Local energies for the quantum dimer model on a graph of ten sites and 17 bonds

The bonds ⟨ij⟩ are 1–2, 1–3, 2–3, 2–4, 2–5, 3–5, 3–6, 4–5, 4–7, 4–8, 5–6, 5–8, 5–9, 6–9, 7–8, 7–10, 8–9. The states are the coverings of all sites by disjoint bonds. Each way of re-pairing two dimers has amplitude −t, and adds v to the energy of the covering that allows it. Enclose the lowest eigenvalue E₀ for
  (a) t = 2; v = 1
  (b) t = 3; v = 5

Bounds are rounded outwards (lower ones down, upper ones up). Percentages come from the rounded numbers as printed.

(a) No off-diagonal element is positive, so by Perron–Frobenius some ground state is nonnegative and has every symmetry. The amplitudes are ψ₁ on [1–2 3–5 4–8 6–9 7–10], ψ₂ on [1–2 3–6 4–5 7–10 8–9], ψ₃ on [1–2 3–6 4–8 5–9 7–10], ψ₄ on [1–3 2–4 5–6 7–10 8–9], ψ₅ on [1–3 2–4 5–8 6–9 7–10], ψ₆ on [1–3 2–5 4–8 6–9 7–10]. On the amplitudes, H acts as
  (Hψ)₁ = 2ψ₁ − 2ψ₃ − 2ψ₆
  (Hψ)₂ = ψ₂ − 2ψ₃
  (Hψ)₃ = −2ψ₁ − 2ψ₂ + 2ψ₃
  (Hψ)₄ = ψ₄ − 2ψ₅
  (Hψ)₅ = −2ψ₄ + 2ψ₅ − 2ψ₆
  (Hψ)₆ = −2ψ₁ − 2ψ₅ + 2ψ₆
The row sums are −2, −1, −2, −1, −2, −2, so E₀ ≥ −2 (Gershgorin).

For any positive ψ, the lowest level is a weighted average of the entry-by-entry ratios Hψ/ψ, as the overlap of ψ with that nonnegative ground state shows. So the least ratio is a lower bound (Barta), while ⟨H⟩ is an upper bound. ψ = (17, 11, 15, 11, 15, 17) gives Hψ = (−30, −19, −26, −19, −26, −30), with ratios of about −1.76, −1.73, −1.73, −1.73, −1.73, −1.76. The least gives E₀ ≥ −30/17 ≥ −1.7648, and ⟨H⟩ = (−510 − 209 − 390 − 209 − 390 − 510)/(289 + 121 + 225 + 121 + 225 + 289) = −1109/635 ≤ −1.7464.

ψ = (55, 35, 48, 35, 48, 55) gives Hψ = (−96, −61, −84, −61, −84, −96), with ratios of about −1.75, −1.74, −1.75, −1.74, −1.75, −1.75. The least gives E₀ ≥ −7/4 = −1.75, and ⟨H⟩ = (−5280 − 2135 − 4032 − 2135 − 4032 − 5280)/(3025 + 1225 + 2304 + 1225 + 2304 + 3025) ≤ −1.7465.

Hence −1.75 ≤ E₀ ≤ −1.7465, a gap of 0.13% of the trial energy's depth below the best unsymmetrized configuration (at 1). Numerically (uncertified) E₀ ≈ −1.74657, so the lower bound has 98% of the slack.

(b) Now
  (Hψ)₁ = 10ψ₁ − 3ψ₃ − 3ψ₆
  (Hψ)₂ = 5ψ₂ − 3ψ₃
  (Hψ)₃ = −3ψ₁ − 3ψ₂ + 10ψ₃
  (Hψ)₄ = 5ψ₄ − 3ψ₅
  (Hψ)₅ = −3ψ₄ + 10ψ₅ − 3ψ₆
  (Hψ)₆ = −3ψ₁ − 3ψ₅ + 10ψ₆
The row sums are 4, 2, 4, 2, 4, 4, so E₀ ≥ 2.

ψ = (3, 6, 4, 6, 4, 3) gives Hψ = (9, 18, 13, 18, 13, 9), with ratios 3, 3, 3.25, 3, 3.25, 3. The least gives E₀ ≥ 3, and ⟨H⟩ = (27 + 108 + 52 + 108 + 52 + 27)/(9 + 36 + 16 + 36 + 16 + 9) = 187/61 ≤ 3.0656.

ψ = (10, 20, 13, 20, 13, 10) gives Hψ = (31, 61, 40, 61, 40, 31), with ratios of about 3.1, 3.05, 3.08, 3.05, 3.08, 3.1. The least gives E₀ ≥ 3.05, and ⟨H⟩ = (310 + 1220 + 520 + 1220 + 520 + 310)/(100 + 400 + 169 + 400 + 169 + 100) = 2050/669 ≤ 3.0643.

ψ = (32, 65, 42, 65, 42, 32) gives Hψ = (98, 199, 129, 199, 129, 98), with ratios of about 3.06, 3.06, 3.07, 3.06, 3.07, 3.06. The least gives E₀ ≥ 199/65 ≥ 3.0615, and ⟨H⟩ = (3136 + 12935 + 5418 + 12935 + 5418 + 3136)/(1024 + 4225 + 1764 + 4225 + 1764 + 1024) ≤ 3.0642.

Hence 3.0615 ≤ E₀ ≤ 3.0642, a gap of 0.14% of the trial energy's depth below the best unsymmetrized configuration (at 5). Numerically E₀ ≈ 3.06416, so the lower bound has 99% of the slack.